Energy bounds for the spin-½ XXZ chain with nickel-mean bonds

An infinite chain has spins Sₙ of length ½ (ħ = 1). A bond of type A adds SˣₙSˣₙ₊₁ + SʸₙSʸₙ₊₁ + 2 SᶻₙSᶻₙ₊₁ to H, and one of type B adds −(SˣₙSˣₙ₊₁ + SʸₙSʸₙ₊₁) − 2 SᶻₙSᶻₙ₊₁. The letters are those of the infinite word that A → ABBB, B → A generates. Bound the ground-state energy per site, e.

Bounds are rounded outwards (lower ones down, upper ones up). Gaps come from the printed bounds.

The word begins ABBBAAAABBBABBBABBBABBBA. The letter counts transform by [[1, 1], [3, 0]], with leading eigenvalue (1 + √13)/2, so A and B have frequencies (−1 + √13)/6 and (7 − √13)/6. Counting longer words in the substituted ones gives theirs likewise. Share each term equally among the windows of three spins that hold it. H is the sum of the windows' operators, so e is at least the mean of their lowest levels.

bonds | frequency | operator | lowest level
AA | (−5 + 2√13)/9 | 0.5 (Sˣ₁Sˣ₂ + Sʸ₁Sʸ₂) + Sᶻ₁Sᶻ₂ + 0.5 (Sˣ₂Sˣ₃ + Sʸ₂Sʸ₃) + Sᶻ₂Sᶻ₃ | −(1 + √3)/4 ≈ −0.6830
AB | (7 − √13)/18 | 0.5 (Sˣ₁Sˣ₂ + Sʸ₁Sʸ₂) + Sᶻ₁Sᶻ₂ − 0.5 (Sˣ₂Sˣ₃ + Sʸ₂Sʸ₃) − Sᶻ₂Sᶻ₃ | −√6/4 ≈ −0.6124
BA | (7 − √13)/18 | −0.5 (Sˣ₁Sˣ₂ + Sʸ₁Sʸ₂) − Sᶻ₁Sᶻ₂ + 0.5 (Sˣ₂Sˣ₃ + Sʸ₂Sʸ₃) + Sᶻ₂Sᶻ₃ | −√6/4 ≈ −0.6124
BB | (7 − √13)/9 | −0.5 (Sˣ₁Sˣ₂ + Sʸ₁Sʸ₂) − Sᶻ₁Sᶻ₂ − 0.5 (Sˣ₂Sˣ₃ + Sʸ₂Sʸ₃) − Sᶻ₂Sᶻ₃ | −0.5

So e ≥ −0.5874.

On four spins equal shares give −0.5866. Shares may depend on the word, if they still add up along the chain. These optimized and rounded ones do better:

bonds | frequency | operator | lowest level
AAA | (−10 + 4√13)/27 | 0.5 (Sˣ₁Sˣ₂ + Sʸ₁Sʸ₂) − 0.1 Sᶻ₁Sᶻ₂ + 2.2 Sᶻ₂Sᶻ₃ + 0.5 (Sˣ₃Sˣ₄ + Sʸ₃Sʸ₄) − 0.1 Sᶻ₃Sᶻ₄ | (1 − √221)/20 ≈ −0.6933
AAB | (−5 + 2√13)/27 | 0.5 (Sˣ₁Sˣ₂ + Sʸ₁Sʸ₂) − 0.1 Sᶻ₁Sᶻ₂ + 0.5 (Sˣ₂Sˣ₃ + Sʸ₂Sʸ₃) + 2.1 Sᶻ₂Sᶻ₃ − (Sˣ₃Sˣ₄ + Sʸ₃Sʸ₄) − 2 Sᶻ₃Sᶻ₄ | −1.1224
ABB | (7 − √13)/18 | 0 | 0
BAA | (−5 + 2√13)/27 | −(Sˣ₁Sˣ₂ + Sʸ₁Sʸ₂) − 2 Sᶻ₁Sᶻ₂ + 0.5 (Sˣ₂Sˣ₃ + Sʸ₂Sʸ₃) + 2.1 Sᶻ₂Sᶻ₃ + 0.5 (Sˣ₃Sˣ₄ + Sʸ₃Sʸ₄) − 0.1 Sᶻ₃Sᶻ₄ | −1.1224
BAB | (31 − 7√13)/54 | −(Sˣ₁Sˣ₂ + Sʸ₁Sʸ₂) − 2 Sᶻ₁Sᶻ₂ + Sˣ₂Sˣ₃ + Sʸ₂Sʸ₃ + 2 Sᶻ₂Sᶻ₃ − (Sˣ₃Sˣ₄ + Sʸ₃Sʸ₄) − 2 Sᶻ₃Sᶻ₄ | (1 − √57)/4 ≈ −1.6375
BBA | (7 − √13)/18 | 0 | 0
BBB | (7 − √13)/18 | −(Sˣ₂Sˣ₃ + Sʸ₂Sʸ₃) − 2 Sᶻ₂Sᶻ₃ | −0.5

So e ≥ −0.5664.

From above, cut the chain into blocks in symmetrized ground states, so that cut bonds average to zero. For example, open blocks have ground energies −1.000 for A, −0.500 for B, −2.186 for AAA, −1.804 for AAB, −1.719 for ABB, −1.637 for BAB and −1.500 for BBB. Optimized cuts give e ≤ −0.380 for blocks of up to 2 spins, −0.447 for 4, −0.477 for 6, −0.496 for 8, −0.507 for 10, −0.515 for 12 and −0.520 for 14. With up to six, the main blocks are ABBBA (32% of the spins), BBABB (21%) and BAAAA (6%). After 8 substitutions A and B become blocks of 1159 and 508 spins that tile the chain with the frequencies of A and B. On them, matrix-product states of bond dimension 16 have energies of at most −639.04 and −279.27, so the mean energy over the mean length gives e ≤ −0.55078.

In the optimized lower bounds below, each window may pass to the next any operator on their common spins, which can beat the shares printed above. A gap is the distance to −0.55078, as a fraction of |e| ≈ 0.55078.

spins | words | equal shares | gap | optimized | gap | time
3 | 4 | −0.5874 | 6.6% | −0.5874 | 6.6% | 0.1 s
4 | 7 | −0.5866 | 6.5% | −0.565 | 2.6% | 0.5 s
5 | 9 | −0.572 | 3.9% | −0.5539 | 0.57% | 1 s
6 | 10 | −0.568 | 3.1% | −0.55139 | 0.11% | 2 s

Hence −0.55139 ≤ e ≤ −0.55078. The lower bound comes from the optimized windows of six spins in this table, by a separate certificate that is not printed.